(s + p)⊗t₁ᵤ pseudo-Jahn–Teller model: lowest level of a sector

A level |s⟩ (σz = −1) and three degenerate levels |i⟩ (σz = +1) are mixed by three degenerate vibrations aᵢ. Their number of quanta, N = Σaᵢ†aᵢ, has no cut-off, and in units of one quantum
H = N + 1.5σz + 0.6Σᵢ(|s⟩⟨i| + |i⟩⟨s|)(aᵢ + aᵢ†).
Enclose the lowest energy E among the states that H connects to |s⟩ with no quanta.

Bounds are rounded outwards (lower ones down, upper ones up). Gaps, misses and percentage errors come from the printed numbers.

Rotations and reflections leave one state for each N: (Σaᵢ†²)ʲ on the starting state for N = 2j, and Σaᵢ†|i⟩⟨s| on that for N = 2j+1. Raising an |s⟩ state gives Σaᵢaᵢ† = N + 3 as the squared norm, and lowering it gives N. In this chain d(n) = ⟨n|H|n⟩ and β(n) = ⟨n−1|H|n⟩², counting sites from 0.
d(2j) = 2j − 1.5, β(2j) = 0.36(2j).
d(2j+1) = (2j+1) + 1.5 = 2j + 2.5, β(2j+1) = 0.36(2j+3).
Thus d = −1.5, 2.5, 0.5, 4.5, 2.5, 6.5, 4.5, 8.5, … and β = 0, 1.08, 0.72, 1.8, 1.44, 2.52, 2.16, 3.24, ….

For any weight q > 0, a link can lower the energy by at most qψ(n)² + (β/q)ψ(n−1)², by a completed square. So H ≥ diag R, with R(n) = d(n) − q(n) − β(n+1)/q(n+1) and q(0) = 0. The weights q(2j) = 2j and q(2j+1) = 2j+3 give
R(2j) = 2j − 1.5 − 2j − 0.36 = −1.86,
R(2j+1) = 2j + 2.5 − (2j+3) − 0.36 = −0.86.
So R = −1.86, −0.86, −1.86, −0.86, −1.86, … and E ≥ R(0) = −1.86.

Now keep sites 0 to 3 exact. For the tail, q(2j) = 0.9(2j) and q(2j+1) = 0.9(2j+3) give
R(2j) = 2j − 1.5 − 0.9(2j) − 0.4 = 0.2j − 1.9,
R(2j+1) = 2j + 2.5 − 0.9(2j+3) − 0.4 = 0.2j − 0.6.
Beyond site 3, R(n) ≥ R(4) = −1.5 ≥ x = −1.7763, so there the pivots of H − x, eliminated inwards by p(n) = d(n) − x − β(n+1)/p(n+1), are at least q(n). From q(4) = 3.6, rounding down:
p(3): 6.2763 − 1.44/3.6 → 5.8763
p(2): 2.2763 − 1.8/5.8763 → 1.9699
p(1): 4.2763 − 0.72/1.9699 → 3.9107
p(0): 0.2763 − 1.08/3.9107 → 0.0001
All are positive, so E ≥ −1.7763. The state ψ = (200, −53, 23, −5) has Σψ² = 43363 and Σdψ² = −60000 + 7022.5 + 264.5 + 112.5 = −52600.5, and the links subtract 2(10600√1.08 + 1219√0.72 + 115√1.8) ≥ 24408.9, so ⟨H⟩ ≤ (−52600.5 − 24408.9)/43363 ≤ −1.7759.

The coupling lowers the level by S = d(0) − E ≈ 0.276. Each row is a separate certificate, whose pivots keep more digits than the worked ones.
last site kept | lower (pivots) | upper (chain cut there) | gap/S | time
1 | −1.779 | −1.753 | 0.094 | 3 ms
2 | −1.7774 | −1.7729 | 0.016 | 3 ms
3 | −1.77617 | −1.77593 | 8.7e-4 | 2 ms
4 | −1.776151 | −1.776129 | 8.0e-5 | 3 ms
5 | −1.77614586 | −1.77614497 | 3.2e-6 | 3 ms
6 | −1.776145784 | −1.776145730 | 2.0e-7 | 3 ms

The bound −1.86 misses by 30% of S, of which 78% is ⟨R⟩ − R(0) and 22% the dropped squares. Uncertified, ⟨N⟩ ≈ 0.0913 and ⟨σz⟩ ≈ −0.869.

Second-order perturbation theory about site 0 gives −1.5 − 1.08/4 ≈ −1.770000, which is too high by 2.2% of S. Fourth order adds (1.08/4²)(1.08/4 − 0.72/2) ≈ −0.006075, and the sum, −1.776075, is too high by 0.026% of S.

With the couplings scaled by λ, new round weights, and the miss and S taken from each row's upper bound:
λ | bound from the least R | E | its miss/S
0.25 | −1.52250 | [−1.51690, −1.51689] | 33%
0.5 | −1.5900 | [−1.5679, −1.5678] | 33%
1.5 | −2.310 | [−2.139, −2.138] | 27%
2 | −2.940 | [−2.678, −2.677] | 22%
3 | −4.740 | [−4.351, −4.350] | 14%